The fourth gap of the optical superlattice −cos 2x + 0.8 cos 4x − 1.5 cos 8x

An atom on the infinite line has H = −d²/dx² + V with V = −cos 2x + 0.8 cos 4x − 1.5 cos 8x, of period π, in recoil units. Bound the gap between bands 4 and 5.

Bounds are rounded outwards (lower ones down, upper ones up). Percentages, and bounds on the gap for this V, come from the printed numbers.

V is even, so by Floquet theory gap n lies between the levels aₙ and bₙ that grow out of cos nx and sin nx. Here they are a₄ and b₄, of period π. Subdividing the period proves V ≥ v = −2.32, against −3.3 from the amplitudes alone.

a₄ is the third level among 1, cos 2x, cos 4x, …, where
V × 1 = −cos 2x + 0.8 cos 4x − 1.5 cos 8x
V cos 2x = −0.5 + 0.4 cos 2x − 0.5 cos 4x − 0.35 cos 6x − 0.75 cos 10x
V cos 4x = 0.4 − 0.5 cos 2x − 0.75 cos 4x − 0.5 cos 6x + 0.4 cos 8x − 0.75 cos 12x
Twice the mean of f(H − E)g, for f and g up to cos 4x, is the matrix

  [−2E, −1, 0.8]
  [−1, 4.4 − E, −0.5]
  [0.8, −0.5, 15.25 − E]

At E = 15.297 its pivots in Gaussian elimination (exact in sign) are −30.6, −10.9 and −0.000600. As three are negative, min–max gives a₄ < 15.297. On the omitted waves H − E ≥ q² + v − E, where q ≥ 6 is the wave number. So the Schur complement is at least the matrix minus Σ uuᵀ/(q² + v − E), with u each wave's column of couplings. For the lower bound take E = 15.276:

omitted | u | denominator
cos 6x | (0, −0.35, −0.5) | 36 − 2.32 − 15.276 = 18.404
cos 8x | (−1.5, 0, 0.4) | 64 − 2.32 − 15.276 = 46.404
cos 10x | (0, −0.75, 0) | 100 − 2.32 − 15.276 = 82.404
cos 12x | (0, 0, −0.75) | 144 − 2.32 − 15.276 = 126.404

The entries that change are
(1, 1): −30.552 − 2.25/46.404 ≈ −30.600487
(1, 3): 0.8 + 0.6/46.404 ≈ 0.812930
(2, 2): −10.876 − 0.1225/18.404 − 0.5625/82.404 ≈ −10.889482
(2, 3): −0.5 − 0.175/18.404 ≈ −0.509509
(3, 3): −0.026 − 0.25/18.404 − 0.16/46.404 − 0.5625/126.404 ≈ −0.047482

The pivots become −30.6, −10.9 and 0.000584. As only two are negative, a₄ ≥ 15.276.

b₄ is the second level among sin 2x, sin 4x, sin 6x, …, where
V sin 2x = −0.4 sin 2x − 0.5 sin 4x + 1.15 sin 6x − 0.75 sin 10x
V sin 4x = −0.5 sin 2x + 0.75 sin 4x − 0.5 sin 6x + 0.4 sin 8x − 0.75 sin 12x
V sin 6x = 1.15 sin 2x − 0.5 sin 4x − 0.5 sin 8x + 0.4 sin 10x − 0.75 sin 14x
Up to sin 6x the matrix is

  [3.6 − E, −0.5, 1.15]
  [−0.5, 16.75 − E, −0.5]
  [1.15, −0.5, 36 − E]

At E = 16.754 its pivots are −13.2, 0.0150 and −0.354. As two are negative, b₄ < 16.754. For the lower bound take E = 16.745:

omitted | u | denominator
sin 8x | (0, 0.4, −0.5) | 64 − 2.32 − 16.745 = 44.935
sin 10x | (−0.75, 0, 0.4) | 100 − 2.32 − 16.745 = 80.935
sin 12x | (0, −0.75, 0) | 144 − 2.32 − 16.745 = 124.935
sin 14x | (0, 0, −0.75) | 196 − 2.32 − 16.745 = 176.935

The entries that change are
(1, 1): −13.145 − 0.5625/80.935 ≈ −13.15195
(1, 3): 1.15 + 0.3/80.935 ≈ 1.15371
(2, 2): 0.005 − 0.16/44.935 − 0.5625/124.935 ≈ −0.00306
(2, 3): −0.5 + 0.2/44.935 ≈ −0.49555
(3, 3): 19.255 − 0.25/44.935 − 0.16/80.935 − 0.5625/176.935 ≈ 19.24428

The pivots become −13.2, 0.0159 and 1.10. As only one is negative, b₄ ≥ 16.745.

So 1.448 ≤ b₄ − a₄ ≤ 1.478. With other numbers of waves in each sector:

waves | a₄ | b₄ | uncertainty/gap | time
3 | [15.276, 15.297] | [16.7459, 16.7538] | 2.0% | 5 ms
4 | [15.2781, 15.2852] | [16.7460, 16.7506] | 0.80% | 6 ms
5 | [15.2782, 15.2828] | [16.7460, 16.7506] | 0.63% | 11 ms
6 | [15.2782, 15.2828] | [16.7461072, 16.7461110] | 0.31% | 13 ms
7 | [15.2783245, 15.2783272] | [16.74610733, 16.74610769] | 0.00021% | 2 ms

The gap therefore lies in [1.46778013, 1.46778319].

Perturbatively, a₄ − b₄ is about twice the amplitude for scattering from wave number −4 to 4. Keeping only forward steps:
−4 → −2 → 0 → 2 → 4: (−0.5)×(−0.5)×(−0.5)×(−0.5)/(12×16×12) ≈ 2.71×10⁻⁵
−4 → −2 → 0 → 4: (−0.5)×(−0.5)×0.4/(12×16) ≈ 0.000521
−4 → −2 → 2 → 4: (−0.5)×0.4×(−0.5)/(12×12) ≈ 0.000694
−4 → 0 → 2 → 4: 0.4×(−0.5)×(−0.5)/(16×12) ≈ 0.000521
−4 → 0 → 4: 0.4×0.4/16 ≈ 0.0100
−4 → 4: −0.75
Twice their sum is about −1.48, which is 1.01 times the true value.

Changing one amplitude:

amplitude of cos 8x | a₄ − b₄
1.5 | [1.51, 1.52]
0 | [0.0234, 0.0235]
−0.75 | [−0.723, −0.722]
−1.5 | [−1.47, −1.46]
−3 | [−2.96, −2.95]
−4.5 | [−4.45, −4.44]

The change of sign proves that gap 4 closes for some amplitude between −0.75 and 0.